Moments of a positive wave function for a quadratic-plus-sextic potential in three dimensions

(a) A particle in three dimensions has H = −∇² + V with V = r⁶ − 10r² (ħ²/2m = 1). E₀ is its lowest energy with angular momentum ℓ = 1. Enclose E₀ by the method of Handy and Bessis, with no trial state.
(b) As in (a), with V = 4r⁶ − 10r².

Bounds are rounded outwards (lower ones down, upper ones up). Gaps and percentages come from the rounded numbers as printed.

(a) Writing ψ = rYf(r), with Y a spherical harmonic, makes f a radial function in 5 dimensions, with ∇²f = f″ + 4f′/r and weight r⁴.

The lowest eigenfunction f is positive, so μₙ = (r²ⁿ e^(−r⁴/4), f) are moments of a positive measure; set μ₀ = 1. Moving H onto the test function gives Eμₙ = (H(r²ⁿ e^(−r⁴/4)), f), which fixes each next moment.

Eμ₀ = −3μ₁ gives μ₁ = −E/3. Now μ₁ ≥ 0, that is E ≤ 0.

Eμ₁ = μ₂ − 10μ₀ gives μ₂ = (30 − E²)/3. By Cauchy–Schwarz, μ₀μ₂ − μ₁² ≥ 0, that is 45 − 2E² ≥ 0. Its real zeros are near −4.7434 and 4.74. It is negative for E ≤ −4.75, so E₀ > −4.75.

Eμ₂ = 5μ₃ − 28μ₁ gives μ₃ = (2E − E³)/15. By Cauchy–Schwarz, μ₁μ₃ − μ₂² ≥ 0, that is −2E⁴ + 149E² − 2250 ≥ 0. Its real zeros are near −7.31, −4.58762, 4.59 and 7.31. It is negative on [−4.587, 0], so E₀ < −4.587.

Eμ₃ = 9μ₄ − 54μ₂ gives μ₄ = (−E⁴ − 268E² + 8100)/135. By Cauchy–Schwarz, μ₂μ₄ − μ₃² ≥ 0, that is −2E⁶ + 613E⁴ − 40368E² + 607500 ≥ 0. Its real zeros are near −14.9, −7.95, −4.65660, 4.66, 7.95 and 14.9. It is negative on [−4.75, −4.657], so E₀ > −4.657.

So −4.657 ≤ E₀ ≤ −4.587, a gap of 0.93% of the height above the bottom of the well (7.54). Numerically (uncertified) E₀ ≈ −4.6310. On the same scale the lower bounds −4.750 and −4.657 miss it by 1.6% and 0.34%, and the upper bounds 0.000 and −4.587 by 61% and 0.58%.

(b) The lowest eigenfunction f is positive, so μₙ = (r²ⁿ e^(−r⁴/2), f) are moments of a positive measure; set μ₀ = 1. Moving H onto the test function gives Eμₙ = (H(r²ⁿ e^(−r⁴/2)), f), which fixes each next moment.

Eμ₀ = 4μ₁ gives μ₁ = E/4. Now μ₁ ≥ 0, that is E ≥ 0.

Eμ₁ = 12μ₂ − 10μ₀ gives μ₂ = (E² + 40)/48. By Cauchy–Schwarz, μ₀μ₂ − μ₁² ≥ 0, that is 20 − E² ≥ 0. Its real zeros are near −4.47 and 4.4721. It is negative for E ≥ 4.48, so E₀ < 4.48.

Eμ₂ = 20μ₃ − 28μ₁ gives μ₃ = (E³ + 376E)/960. By Cauchy–Schwarz, μ₁μ₃ − μ₂² ≥ 0, that is −E⁴ + 364E² − 4000 ≥ 0. Its real zeros are near −18.8, −3.37, 3.3679 and 18.8. It is negative on [0, 3.36], so E₀ > 3.36.

So 3.36 ≤ E₀ ≤ 4.48, a gap of 11% of the height above the bottom of the well (9.94). Numerically (uncertified) E₀ ≈ 3.859. On the same scale the lower bounds 0.00 and 3.36 miss it by 39% and 5.0%, and the upper by 6.2%.